Anisotropic chiral Rabi model: lowest level of a sector

A doublet (σz = ±1, σ₊ = σ₋† = |↑⟩⟨↓|) couples to untruncated oscillators a and b. In units of a's quantum,
H = a†a + 0.75b†b + 1.5σz + 1.5(aσ₊ + a†σ₋) + 0.2(b†σ₊ + bσ₋).
Enclose the lowest energy E among the states that H connects to |0,1,↓⟩ (no quanta in a, one in b).

Bounds are rounded outwards (lower ones down, upper ones up). Gaps, misses and percentage errors come from the printed numbers.

aσ₊ annihilates |0,1,↓⟩, and b†σ₊ and a†σ₋ alternately generate |0,1,↓⟩, |0,2,↑⟩, |1,2,↓⟩, |1,3,↑⟩, |2,3,↓⟩, …. In this chain d(n) = ⟨n|H|n⟩ and β(n) = ⟨n−1|H|n⟩², counting sites from 0.
|j,j+1,↓⟩: d(2j) = j + 0.75(j+1) − 1.5 = 1.75j − 0.75, β(2j) = 2.25j.
|j,j+2,↑⟩: d(2j+1) = j + 0.75(j+2) + 1.5 = 1.75j + 3, β(2j+1) = 0.04(j+2).
Thus d = −0.75, 3, 1, 4.75, 2.75, 6.5, 4.5, 8.25, … and β = 0, 0.08, 2.25, 0.12, 4.5, 0.16, 6.75, 0.2, ….

For any weight q > 0, a link can lower the energy by at most qψ(n)² + (β/q)ψ(n−1)², by a completed square. So H ≥ diag R, with R(n) = d(n) − q(n) − β(n+1)/q(n+1) and q(0) = 0. The weights q(2j) = 1.5j and q(2j+1) = j+2 give
R(2j) = 1.75j − 0.75 − 1.5j − 0.04 = 0.25j − 0.79,
R(2j+1) = 1.75j + 3 − (j+2) − 1.5 = 0.75j − 0.5.
So R = −0.79, −0.5, −0.54, 0.25, −0.29, … and E ≥ R(0) = −0.79.

Now keep sites 0 to 3 exact. For the tail, q(2j) = 1.5j and q(2j+1) = 1.25(j+2) give
R(2j) = 1.75j − 0.75 − 1.5j − 0.032 = 0.25j − 0.782,
R(2j+1) = 1.75j + 3 − 1.25(j+2) − 1.5 = 0.5j − 1.
Beyond site 3, R(n) ≥ R(4) = −0.282 ≥ x = −0.7822, so there the pivots of H − x, eliminated inwards by p(n) = d(n) − x − β(n+1)/p(n+1), are at least q(n). From q(4) = 3, rounding down:
p(3): 5.5322 − 4.5/3 → 4.0322
p(2): 1.7822 − 0.12/4.0322 → 1.7524
p(1): 3.7822 − 2.25/1.7524 → 2.4982
p(0): 0.0322 − 0.08/2.4982 → 0.0001
All are positive, so E ≥ −0.7822. The state ψ = (200, −23, 19, −1) has Σψ² = 40891 and Σdψ² = −30000 + 1587 + 361 + 4.75 = −28047.25, and the links subtract 2(4600√0.08 + 437√2.25 + 19√0.12) ≥ 3926.3, so ⟨H⟩ ≤ (−28047.25 − 3926.3)/40891 ≤ −0.7819.

The coupling lowers the level by S = d(0) − E ≈ 0.0320. Each row is a separate certificate, whose pivots keep more digits than the worked ones.
last site kept | lower (pivots) | upper (chain cut there) | gap/S | time
1 | −0.786 | −0.771 | 0.47 | 3 ms
2 | −0.78205 | −0.78175 | 0.0094 | 3 ms
3 | −0.782026 | −0.781952 | 0.0023 | 4 ms
4 | −0.78201219 | −0.78201147 | 2.3e-5 | 4 ms
5 | −0.78201209 | −0.78201195 | 4.4e-6 | 3 ms
6 | −0.7820120613 | −0.7820120604 | 2.8e-8 | 4 ms

The bound −0.79 misses by 25% of S, of which 75% is ⟨R⟩ − R(0) and 25% the dropped squares. Uncertified, ⟨a†a⟩ ≈ 0.00927, ⟨b†b⟩ ≈ 1.02 and ⟨σz⟩ ≈ −0.975.

Second-order perturbation theory about site 0 gives −0.75 − 0.08/3.75 ≈ −0.7713, which is too high by 33% of S. Fourth order adds (0.08/3.75²)(0.08/3.75 − 2.25/1.75) ≈ −0.0072, and the sum, −0.7785, is too high by 11% of S.

With the couplings scaled by λ, new round weights, and the miss and S taken from each row's upper bound:
λ | bound from the least R | E | its miss/S
0.25 | −0.752000 | [−0.751363, −0.751362] | 47%
0.5 | −0.756250 | [−0.755824, −0.755823] | 7.3%
1.5 | −1.050 | [−0.911, −0.910] | 88%
2 | −2.785 | [−1.488, −1.487] | 176%
3 | −10.58 | [−3.51, −3.50] | 257%